From DG towards DQG, one inequality at a time: HAsN with As–N at 2.5 Å, (9e, 7o)

The model geometry is Cs, with these bond lengths in Å: As–N 1.70; As–H 1.55. Angle: H–As–N 96°. From there As–N is set to 2.5 Å, the pieces moving rigidly. H is the Coulomb Hamiltonian of 9 electrons in the 7 natural orbitals of a ²A′ CASSCF/cc-pVDZ solution, with 16 inner orbitals (12 a′, 4 a″) kept full. This finite model is defined by its integrals in double precision, and its lower bounds say nothing about the continuum.

Orbitals (Cs labels; main atomic weights):
1 (a′): mainly s; N 2s 48%, As 4s 46%
2 (a′): mainly s; N 2s 51%, As 4s 42%
3 (a′): σ(As–N); N 2p 55%, As 4p 45%
4 (a″): π(As–N); N 2p 50%, As 4p 50%
5 (a′): N 2p
6 (a″): π*(As–N); As 4p 50%, N 2p 50%
7 (a′): σ*(As–N); As 4p 53%, N 2p 44%

The determinant Φ with occupations |2222100⟩ and unpaired spins up lies at −2288.9105 hartree. E is H's lowest doublet eigenvalue, in millihartree (mEh) from there, and −E will be called the correlation energy. Starting from the DG lower bound, how much does each short violated inequality of type Q buy?

Energy bounds are rounded outwards (lower ones down, upper ones up). The gaps and percentages that follow come from the printed numbers.

⟨H⟩ is linear in the one- and two-electron density matrices (the moments), so its minimum under conditions that every state obeys is a lower bound, here certified in interval arithmetic. The minimizing moments are called the optimum. With annihilators a, occupations n = a†a and their total N, ⟨B†B⟩ ≥ 0 for any linear combination B of monomials aa (D), a†a† (Q) or a†a (G). With S_z = S = 1/2, the sum rules are ⟨X(N↑ − 5)⟩ = ⟨X(N↓ − 4)⟩ = ⟨XS₊⟩ = 0 for X = 1 or a†a.

Full CI (250 ²A′ functions) gives a state Ψ with the leading weights |2222100⟩ 0.460, |2220120⟩ 0.176, |2221110⟩ 0.155, |2211111⟩ 0.060, |2202102⟩ 0.044, |2212101⟩ 0.033 and occupations 1.999, 1.997, 1.695, 1.312, 1.000, 0.690, 0.308. With such a weight, Φ may lie well above the Hartree–Fock determinant, which would make relative gaps look smaller. Ψ proves E ≤ −222.22 and is numerically exact, so a lower bound's gap to that is its own slack. DG gives E ≥ −281.1, a gap of 26% of the correlation energy, and DQG gives E ≥ −229.63 (3.3%, in 0.5 s). Each step below finds a few monomials that expose a violation in the last optimum, imposes the condition on all their combinations (a small block of its matrix), and minimizes again. Progress is given as a share of the way from DG to DQG. Moments are uncertified, and those of the DG optimum include the occupations 1.956, 1.953, 1.677, 1.355, 1.018, 0.687, 0.355.

Step 1. The optimum violates Q on orbitals 1, 2 [mainly s] and 5 [N 2p]. Take B₁ = a†₁↓a†₂↑ and B₂ = a†₅↑a†₅↓.
rounded mean of | Ψ | DG
B₁†B₁ = (1−n₁↓)(1−n₂↑) = 1 − n₁↓ − n₂↑ + n₁↓n₂↑ | 0.000 | 0.015
B₂†B₂ = (1−n₅↑)(1−n₅↓) = 1 − n₅↑ − n₅↓ + n₅↑n₅↓ | 0.000 | −0.005
B₁†B₂ = a₂↑a₁↓a†₅↑a†₅↓ = a†₅↑a†₅↓a₂↑a₁↓ | 0.000 | 0.040
The last column's −0.005 for B₂ is already impossible, and the cross term makes it worse. For B = B₁ − B₂, ⟨B†B⟩ = 0.015 − 0.005 − 2×0.040 = −0.070, against 0.000 in Ψ. Then E ≥ −280.7, up by 0.4, and 0.8% of the way.

Step 2. The optimum violates Q on orbitals 2 [mainly s] and 5 [N 2p]. Take B₁ = a†₂↑a†₂↓ and B₂ = a†₅↑a†₅↓.
rounded mean of | Ψ | after step 1
B₁†B₁ = (1−n₂↑)(1−n₂↓) = 1 − n₂↑ − n₂↓ + n₂↑n₂↓ | 0.001 | 0.015
B₂†B₂ = (1−n₅↑)(1−n₅↓) = 1 − n₅↑ − n₅↓ + n₅↑n₅↓ | 0.000 | 0.004
B₁†B₂ = a₂↓a₂↑a†₅↑a†₅↓ = a†₅↑a†₅↓a₂↓a₂↑ | 0.000 | −0.049
In the last column the cross term's size exceeds the Cauchy–Schwarz limit √(0.015×0.004) = 0.008. For B = B₁ + B₂, ⟨B†B⟩ = 0.015 + 0.004 − 2×0.049 = −0.079, against 0.001 in Ψ. Then E ≥ −279.8, up by 0.9, and 2.5% of the way.

Step 3. The optimum violates Q on orbitals 1, 2 [mainly s], 4 [π(As–N)] and 6 [π*(As–N)]. Take B₁ = a†₄↓a†₆↑ and B₂ = a†₁↓a†₂↑.
rounded mean of | Ψ | after step 2
B₁†B₁ = (1−n₄↓)(1−n₆↑) = 1 − n₄↓ − n₆↑ + n₄↓n₆↑ | 0.041 | 0.044
B₂†B₂ = (1−n₁↓)(1−n₂↑) = 1 − n₁↓ − n₂↑ + n₁↓n₂↑ | 0.000 | 0.018
B₁†B₂ = a₆↑a₄↓a†₁↓a†₂↑ = a†₁↓a†₂↑a₆↑a₄↓ | −0.001 | −0.063
For B = B₁ + B₂, the last column gives ⟨B†B⟩ = 0.044 + 0.018 − 2×0.063 = −0.064, against 0.039 in Ψ. Then E ≥ −279.4, up by 0.4, and 3.3% of the way.

Step 4. The optimum violates Q on orbitals 2 [mainly s], 4 [π(As–N)] and 6 [π*(As–N)]. Take B₁ = a†₆↑a†₆↓, B₂ = a†₄↑a†₄↓ and B₃ = a†₂↑a†₂↓.
rounded mean of | Ψ | after step 3
B₁†B₁ = (1−n₆↑)(1−n₆↓) = 1 − n₆↑ − n₆↓ + n₆↑n₆↓ | 0.537 | 0.553
B₂†B₂ = (1−n₄↑)(1−n₄↓) = 1 − n₄↑ − n₄↓ + n₄↑n₄↓ | 0.227 | 0.207
B₃†B₃ = (1−n₂↑)(1−n₂↓) = 1 − n₂↑ − n₂↓ + n₂↑n₂↓ | 0.001 | 0.018
B₁†B₂ = a₆↓a₆↑a†₄↑a†₄↓ = a†₄↑a†₄↓a₆↓a₆↑ | −0.347 | −0.346
B₁†B₃ = a₆↓a₆↑a†₂↑a†₂↓ = a†₂↑a†₂↓a₆↓a₆↑ | −0.015 | −0.102
B₂†B₃ = a₄↓a₄↑a†₂↑a†₂↓ = a†₂↑a†₂↓a₄↓a₄↑ | 0.010 | −0.012
For B = B₁ + B₂ + B₃, the last column gives ⟨B†B⟩ = 0.553 + 0.207 + 0.018 − 2×0.346 − 2×0.102 − 2×0.012 = −0.142, against 0.061 in Ψ. Then E ≥ −277.1, up by 2.3, and 7.8% of the way.

Step 5. The optimum violates Q on orbitals 1, 2 [mainly s], 4 [π(As–N)] and 6 [π*(As–N)]. Take B₁ = a†₄↓a†₆↑ and B₂ = a†₁↑a†₂↓.
rounded mean of | Ψ | after step 4
B₁†B₁ = (1−n₄↓)(1−n₆↑) = 1 − n₄↓ − n₆↑ + n₄↓n₆↑ | 0.041 | 0.063
B₂†B₂ = (1−n₁↑)(1−n₂↓) = 1 − n₁↑ − n₂↓ + n₁↑n₂↓ | 0.000 | 0.019
B₁†B₂ = a₆↑a₄↓a†₁↑a†₂↓ = a†₁↑a†₂↓a₆↑a₄↓ | 0.000 | 0.070
In the last column the cross term's size exceeds the Cauchy–Schwarz limit √(0.063×0.019) = 0.035. For B = B₁ − B₂, ⟨B†B⟩ = 0.063 + 0.019 − 2×0.070 = −0.058, against 0.041 in Ψ. Then E ≥ −276.4, up by 0.7, and 9.1% of the way.

Step 6. The optimum violates Q on orbitals 2 [mainly s], 3 [σ(As–N)] and 7 [σ*(As–N)]. Take B₁ = a†₇↑a†₇↓, B₂ = a†₃↑a†₃↓ and B₃ = a†₂↑a†₂↓.
rounded mean of | Ψ | after step 5
B₁†B₁ = (1−n₇↑)(1−n₇↓) = 1 − n₇↑ − n₇↓ + n₇↑n₇↓ | 0.791 | 0.788
B₂†B₂ = (1−n₃↑)(1−n₃↓) = 1 − n₃↑ − n₃↓ + n₃↑n₃↓ | 0.098 | 0.105
B₃†B₃ = (1−n₂↑)(1−n₂↓) = 1 − n₂↑ − n₂↓ + n₂↑n₂↓ | 0.001 | 0.019
B₁†B₂ = a₇↓a₇↑a†₃↑a†₃↓ = a†₃↑a†₃↓a₇↓a₇↑ | −0.275 | −0.296
B₁†B₃ = a₇↓a₇↑a†₂↑a†₂↓ = a†₂↑a†₂↓a₇↓a₇↑ | −0.026 | −0.135
B₂†B₃ = a₃↓a₃↑a†₂↑a†₂↓ = a†₂↑a†₂↓a₃↓a₃↑ | 0.009 | −0.003
For B = B₁ + 2B₂ + 2B₃, the last column gives ⟨B†B⟩ = 0.788 + 4×0.105 + 4×0.019 − 4×0.296 − 4×0.135 − 8×0.003 = −0.464, against 0.055 in Ψ. Then E ≥ −273.9, up by 2.5, and 14% of the way.

Step 7. The optimum violates Q on orbitals 1, 2 [mainly s], 3 [σ(As–N)] and 7 [σ*(As–N)]. Take B₁ = a†₃↓a†₇↑ and B₂ = a†₁↓a†₂↑.
rounded mean of | Ψ | after step 6
B₁†B₁ = (1−n₃↓)(1−n₇↑) = 1 − n₃↓ − n₇↑ + n₃↓n₇↑ | 0.021 | 0.038
B₂†B₂ = (1−n₁↓)(1−n₂↑) = 1 − n₁↓ − n₂↑ + n₁↓n₂↑ | 0.000 | 0.019
B₁†B₂ = a₇↑a₃↓a†₁↓a†₂↑ = a†₁↓a†₂↑a₇↑a₃↓ | 0.001 | 0.060
For B = B₁ − B₂, the last column gives ⟨B†B⟩ = 0.038 + 0.019 − 2×0.060 = −0.063, against 0.019 in Ψ. Then E ≥ −272.9, up by 1.0, and 16% of the way.

Step 8. The optimum violates Q on orbitals 1 [mainly s], 4 [π(As–N)] and 6 [π*(As–N)]. Take B₁ = a†₆↑a†₆↓, B₂ = a†₄↑a†₄↓ and B₃ = a†₁↑a†₁↓.
rounded mean of | Ψ | after step 7
B₁†B₁ = (1−n₆↑)(1−n₆↓) = 1 − n₆↑ − n₆↓ + n₆↑n₆↓ | 0.537 | 0.517
B₂†B₂ = (1−n₄↑)(1−n₄↓) = 1 − n₄↑ − n₄↓ + n₄↑n₄↓ | 0.227 | 0.210
B₃†B₃ = (1−n₁↑)(1−n₁↓) = 1 − n₁↑ − n₁↓ + n₁↑n₁↓ | 0.000 | 0.020
B₁†B₂ = a₆↓a₆↑a†₄↑a†₄↓ = a†₄↑a†₄↓a₆↓a₆↑ | −0.347 | −0.314
B₁†B₃ = a₆↓a₆↑a†₁↑a†₁↓ = a†₁↑a†₁↓a₆↓a₆↑ | −0.005 | −0.086
B₂†B₃ = a₄↓a₄↑a†₁↑a†₁↓ = a†₁↑a†₁↓a₄↓a₄↑ | 0.003 | −0.014
For B = B₁ + B₂ + B₃, the last column gives ⟨B†B⟩ = 0.517 + 0.210 + 0.020 − 2×0.314 − 2×0.086 − 2×0.014 = −0.081, against 0.066 in Ψ. Then E ≥ −271.4, up by 1.5, and 19% of the way.

Step 9. The optimum violates Q on orbitals 1, 2 [mainly s], 4 [π(As–N)] and 6 [π*(As–N)]. Take B₁ = a†₄↑a†₆↓ and B₂ = a†₁↑a†₂↓.
rounded mean of | Ψ | after step 8
B₁†B₁ = (1−n₄↑)(1−n₆↓) = 1 − n₄↑ − n₆↓ + n₄↑n₆↓ | 0.042 | 0.060
B₂†B₂ = (1−n₁↑)(1−n₂↓) = 1 − n₁↑ − n₂↓ + n₁↑n₂↓ | 0.000 | 0.020
B₁†B₂ = a₆↓a₄↑a†₁↑a†₂↓ = a†₁↑a†₂↓a₆↓a₄↑ | −0.001 | −0.063
For B = B₁ + B₂, the last column gives ⟨B†B⟩ = 0.060 + 0.020 − 2×0.063 = −0.046, against 0.040 in Ψ. Then E ≥ −270.8, up by 0.6, and 20% of the way.

Step 10. The optimum violates Q on orbitals 1 [mainly s], 3 [σ(As–N)] and 7 [σ*(As–N)]. Take B₁ = a†₇↑a†₇↓, B₂ = a†₃↑a†₃↓ and B₃ = a†₁↑a†₁↓.
rounded mean of | Ψ | after step 9
B₁†B₁ = (1−n₇↑)(1−n₇↓) = 1 − n₇↑ − n₇↓ + n₇↑n₇↓ | 0.791 | 0.774
B₂†B₂ = (1−n₃↑)(1−n₃↓) = 1 − n₃↑ − n₃↓ + n₃↑n₃↓ | 0.098 | 0.114
B₃†B₃ = (1−n₁↑)(1−n₁↓) = 1 − n₁↑ − n₁↓ + n₁↑n₁↓ | 0.000 | 0.020
B₁†B₂ = a₇↓a₇↑a†₃↑a†₃↓ = a†₃↑a†₃↓a₇↓a₇↑ | −0.275 | −0.276
B₁†B₃ = a₇↓a₇↑a†₁↑a†₁↓ = a†₁↑a†₁↓a₇↓a₇↑ | −0.013 | −0.132
B₂†B₃ = a₃↓a₃↑a†₁↑a†₁↓ = a†₁↑a†₁↓a₃↓a₃↑ | 0.005 | −0.004
For B = B₁ + 2B₂ + 2B₃, the last column gives ⟨B†B⟩ = 0.774 + 4×0.114 + 4×0.020 − 4×0.276 − 4×0.132 − 8×0.004 = −0.354, against 0.071 in Ψ. Then E ≥ −268.8, up by 2.0, and 24% of the way.

Some later steps, taken in the same way:
step | type | the block's lowest eigenvalue | E ≥ | of the way | gap over −E
15 | Q | −0.029 | −262.4 | 36% | 18%
20 | Q | −0.014 | −261.0 | 39% | 17%
30 | Q | −0.0074 | −258.1 | 45% | 16%
40 | Q | −0.0064 | −254.4 | 52% | 14%

At step 10, withdrawing the block of step 1, 2, 3, 4, 5, 6, 7, 8, 9 or 10 would cost 1.5, 1.7, 1.2, 2.4, 1.2, 2.2, 1.8, 2.1, 0.6 or 2.0 mEh. After step 40, the whole matrix still has an eigenvalue of −0.10 in Q.